Making a bootstrap see the offset charge of a loop of three Josephson junctions

Superconducting islands 1 and 2 and the ground, 0, are joined by the junctions 1–0, 1–2 and 2–0 (two pairs at a time). A junction of the default area, 1, has capacitance C and Josephson energy 0.25, in units of e²/2C. A further capacitance C joins 1–2. H = 4(n − g)ᵀc⁻¹(n − g) + V, where c is the capacitance matrix in units of C, nⱼ = −i ∂/∂φⱼ counts Cooper pairs, with no cut-off, the offset charges are g = (0.5, 0.75), and
  V = −0.25 cos φ₁ − 0.25 cos(φ₁ − φ₂) − 0.25 cos 2φ₂.
Bound the ground energy E₀.

Bounds, including those on the charging energy, ε and the shift, are rounded outwards (lower ones down, upper ones up). Gaps and percentages come from the printed numbers.

Here c = [3, −2; −2, 3], so the charging energy at g = 0 is 2.4n₁² + 3.2n₁n₂ + 2.4n₂². With the offsets it is 2.4n₁² + 3.2n₁n₂ + 2.4n₂² − 4.8n₁ − 5.2n₂ + 3.15. With uⱼ = exp(iφⱼ), n − g has the same commutators as n, so squares alone can't prove more than the ground energy at g = 0. But charges are integers, which makes each of these products P nonnegative:
  n₁(n₁ − 1), n₂(n₂ − 1), (n₁ + n₂ − 1)(n₁ + n₂ − 2), (n₁ − n₂)(n₁ − n₂ + 1)

Subtracting
  0.8n₁(n₁ − 1) + 0.2n₂(n₂ − 1) + 0.6(n₁ + n₂ − 1)(n₁ + n₂ − 2)
leaves the charging energy n₁² + 2n₁n₂ + 1.6n₂² − 2.2n₁ − 3.2n₂ + 1.95, which is at least 0.3233 for all real n. Its offset can only raise the energy, so E₀ ≥ 0.3233 + min ε, where ε is the local energy of any exp F under n₁² + 2n₁n₂ + 1.6n₂² + V. Take
  F = 0.21 cos φ₁ + 0.33 cos(φ₁ − φ₂) + 0.04 cos 2φ₂
  ∂₁F = −0.21 sin φ₁ − 0.33 sin(φ₁ − φ₂)
  ∂₂F = 0.33 sin(φ₁ − φ₂) − 0.08 sin 2φ₂
  ε = −0.05984 − 0.04 cos φ₁ + 0.02205 cos 2φ₁ − 0.01584 cos(φ₁ + φ₂) − 0.052 cos(φ₁ − φ₂) + 0.006 cos 2φ₂ + 0.0168 cos(φ₁ + 2φ₂) − 0.0168 cos(φ₁ − 2φ₂) + 0.03267 cos(2φ₁ − 2φ₂) + 0.01584 cos(φ₁ − 3φ₂) + 0.00512 cos 4φ₂
A sum of squares proves ε ≥ −0.15, so E₀ ≥ 0.1733. On the charge states (−1, 1), (−1, 2), (0, 1), (1, 0), (1, 1),
  H = [4.35, 0, −0.125, 0, 0; 0, 3.15, −0.125, 0, 0; −0.125, −0.125, 0.35, −0.125, −0.125; 0, 0, −0.125, 0.75, 0; 0, 0, −0.125, 0, 1.15],
and the vector (0.03, 0.04, 1, 0.27, 0.15) gives E₀ ≤ 0.2888.

Level L imposes ⟨O†O⟩ ≥ 0 on products of up to L of V's exponentials, or up to L − 1 and one charge, and ⟨O†PO⟩ ≥ 0 on products of up to L − 1. The duals are checked exactly. The gap is the distance to the best upper bound, relative to the shift E₀(g) − E₀(0) ≈ 0.319.

L | free moments | lower bound without P | with P | gap | seconds
1 | 23 | −0.10 | 0.15 | 0.42 | 0.04
2 | 138 | −0.03576 | 0.28254 | 0.0024 | 0.9

A trial state with all |nⱼ| ≤ 15 gives E₀ ≤ 0.28330. At g = 0, the last bound without P and a similar trial state put E₀(0) in [−0.03576, −0.03562], so the shift lies in [0.31816, 0.31906]. At level 2 the heaviest term with P is about 0.90 O†PO, with P = (n₁ + n₂ − 1)(n₁ + n₂ − 2) and O ≈ 1 − 0.1u₁u₂⁻¹ + 0.1u₁⁻¹u₂, rounded to tenths and without any smaller terms.

kept at level 2 (selected cases) | lower bound | part of the full gain
no P | −0.0358 | 0%
only ⟨P⟩ ≥ 0 | 0.2441 | 87.9%
only single islands' P | 0.2212 | 80.7%
only P = n₁(n₁ − 1) | 0.2149 | 78.8%
only P = n₂(n₂ − 1) | 0.0433 | 24.9%
only P = (n₁ + n₂ − 1)(n₁ + n₂ − 2) | 0.0862 | 38.3%
everything | 0.2825 | 100%

The last optimum without P has ⟨n⟩ = g, and its least ⟨P⟩ is ⟨n₁(n₁ − 1)⟩ = −0.23, which no integer charge allows.

As the first offset varies, with the products P shifted to follow it:

g₁ | E₀, from level 2 and a trial state
0 | [0.11087, 0.11116]
0.2 | [0.04521, 0.04554]
0.4 | [0.16139, 0.16194]
0.6 | [0.4300, 0.4321]
0.8 | [0.3532, 0.3543]